Certifying the spin gap of an 11-site piece of the triangular lattice in the Hubbard model

The sites, with one orbital each, lie on a triangular grid:

   1           2
 3   4   5   6   7
   8       9
    10  11

The 15 nearest-neighbour bonds are 3–4–5–6–7, 10–11, 1–3, 1–4, 2–6, 2–7, 3–8, 4–8, 5–9, 6–9, 8–10 and 9–11. The Hamiltonian is H = −t Σ hᵢⱼ + U Σ nᵢ↑nᵢ↓, where hᵢⱼ = Σσ (c†ᵢσ cⱼσ + h.c.) hops along a bond. Here t = 1 and U = 3, so energies are in units of t.

For 10 electrons in this finite lattice model, E(S) is the lowest energy with total spin S. Which spin lies lowest, and by how much?

Bounds are rounded outwards (lower ones down, upper ones up). Gaps and percentages come from the rounded numbers.

The one-electron levels are −2.951, −2.449, −1.441, −1.026, −0.109, 0.626, 1 (twice), 1.454, 1.774 and 2.122, so 10 free electrons close a shell below a gap of 0.735. Site by site, the frontier orbitals are (0.60, 0.09, 0.19, −0.12, −0.35, −0.08, 0.09, −0.46, 0.16, −0.12, 0.44) at −0.109 and (0.28, 0.09, −0.52, 0.35, 0.32, −0.14, 0.09, −0.30, −0.41, 0.36, 0.07) at 0.626. The table has the first four of the six possible spins.

S | multiplets | free electrons | E(S) ≤ (Lanczos vector)
0 | 60,984 | −15.95 | −10.437
1 | 98,010 | −15.22 | −10.063
2 | 45,375 | −13.19 | −8.881
3 | 8,470 | −10.75 | −7.511

The trial states suggest Δ = E(1) − E(0) ≈ 0.374, but a positive lower bound on Δ needs a lower bound on E(1) above −10.437. We minimize ⟨H⟩ over moments for which ⟨A†B⟩ is a positive semidefinite matrix, and verify the dual solution in interval arithmetic. The sector enters as ⟨A†Z⟩ = 0 for Z = Σnᵢ − 10 and the total Sᶻ − S and S⁺, which annihilate a multiplet's top state. Moments are averaged over the symmetry (2↔7). Rung 0 draws A and B from 1, cᵢσ, nᵢ, nᵢ↑nᵢ↓, cᵢ↑cᵢ↓ and the spins Sᵢ, and each later rung adds a family, all together with adjoints, spin-rotated images and i ↔ j.

rung | added | moments | seconds | E(0) ≥ | E(1) ≥ | Δ ≥ | Δ ≤
0 | – | 341 and 625 | 0.5 | −15.858 | −15.206 | −4.769 | 5.795
1 | nᵢ↓cᵢ↑ on the 11 sites | 478 and 899 | 0.7 | −11.387 | −10.988 | −0.551 | 1.324
2 | Sᶻᵢcⱼ↑ + S⁻ᵢcⱼ↓ on the 15 bonds | 1213 and 2445 | 6.3 | −10.786 | −10.432 | 0.005 | 0.723

Rung 2 is the first to prove Δ > 0, and the last bracket is 192% as wide as the expected gap. For the other spins, rung 1 without the condition on S⁺ gives E(S) ≥ −9.801 for all S ≥ 2. So the ground state is a singlet, and these bounds put every other spin at least 0.005 higher. The differences of each rung's two lower bounds, 0.399 and 0.354 from rung 1 on, are only estimates. At rung 1, a rotation-invariant mixture with only ⟨S²⟩ ≥ 2 has 478 moments and gives E(1) ≥ −11.387, a loss of 0.399. Keeping Sᶻ = 1 but dropping the condition on S⁺ gives −10.988, with no loss at these digits.

Some uncertified moments at rung 2, beside the symmetry-averaged trial states', are:

moment | S = 0, optimum | S = 0, trial | S = 1, optimum | S = 1, trial
⟨Sᶻ₁⟩ | 0.000 | 0.000 | 0.230 | 0.268
⟨Sᶻ₂⟩ | 0.000 | 0.000 | 0.059 | 0.002
⟨Sᶻ₃⟩ | 0.000 | 0.000 | 0.148 | 0.213
⟨Sᶻ₄⟩ | 0.000 | 0.000 | 0.062 | 0.075
⟨Sᶻ₅⟩ | 0.000 | 0.000 | 0.104 | 0.096
⟨Sᶻ₆⟩ | 0.000 | 0.000 | 0.012 | 0.010
⟨Sᶻ₈⟩ | 0.000 | 0.000 | 0.114 | 0.144
⟨Sᶻ₉⟩ | 0.000 | 0.000 | 0.070 | 0.076
⟨h₁₃⟩ | 1.156 | 1.359 | 0.812 | 0.729
⟨h₁₄⟩ | 0.643 | 0.480 | 0.853 | 0.925
⟨h₂₆⟩ | 0.889 | 0.894 | 0.882 | 0.860
⟨h₂₇⟩ | 1.420 | 1.444 | 1.266 | 1.454
⟨h₃₄⟩ | 0.861 | 0.799 | 0.717 | 0.539
⟨h₃₈⟩ | 0.636 | 0.418 | 0.890 | 0.944
⟨h₄₅⟩ | 0.967 | 1.009 | 0.945 | 0.991
⟨h₄₈⟩ | 0.835 | 0.971 | 0.700 | 0.701
electrons per orbital at −0.109 | 1.544 | 1.662 | 1.093 | 1.005
electrons per orbital at 0.626 | 0.417 | 0.279 | 0.784 | 0.943
electrons per orbital at 1.000 | 0.133 | 0.104 | 0.211 | 0.122
electrons per orbital at 1.454 | 0.072 | 0.100 | 0.088 | 0.103

For other values of U the first rungs give these lower bounds on Δ.

U | E(0) ≤ | E(1) ≤ | difference | rung 1 | rung 2
−8 | −44.676 | −39.859 | 4.817 | 2.655 | 3.069
−2 | −21.348 | −20.120 | 1.228 | 0.665 | 0.802
1 | −13.770 | −13.196 | 0.574 | 0.412 | 0.505
2 | −11.932 | −11.479 | 0.453 | −0.073 | 0.245
4 | −9.264 | −8.934 | 0.330 | −0.915 | −0.184
8 | −6.644 | −6.389 | 0.255 | −1.486 | −0.509
16 | −4.862 | −4.705 | 0.157 | −1.532 | −0.570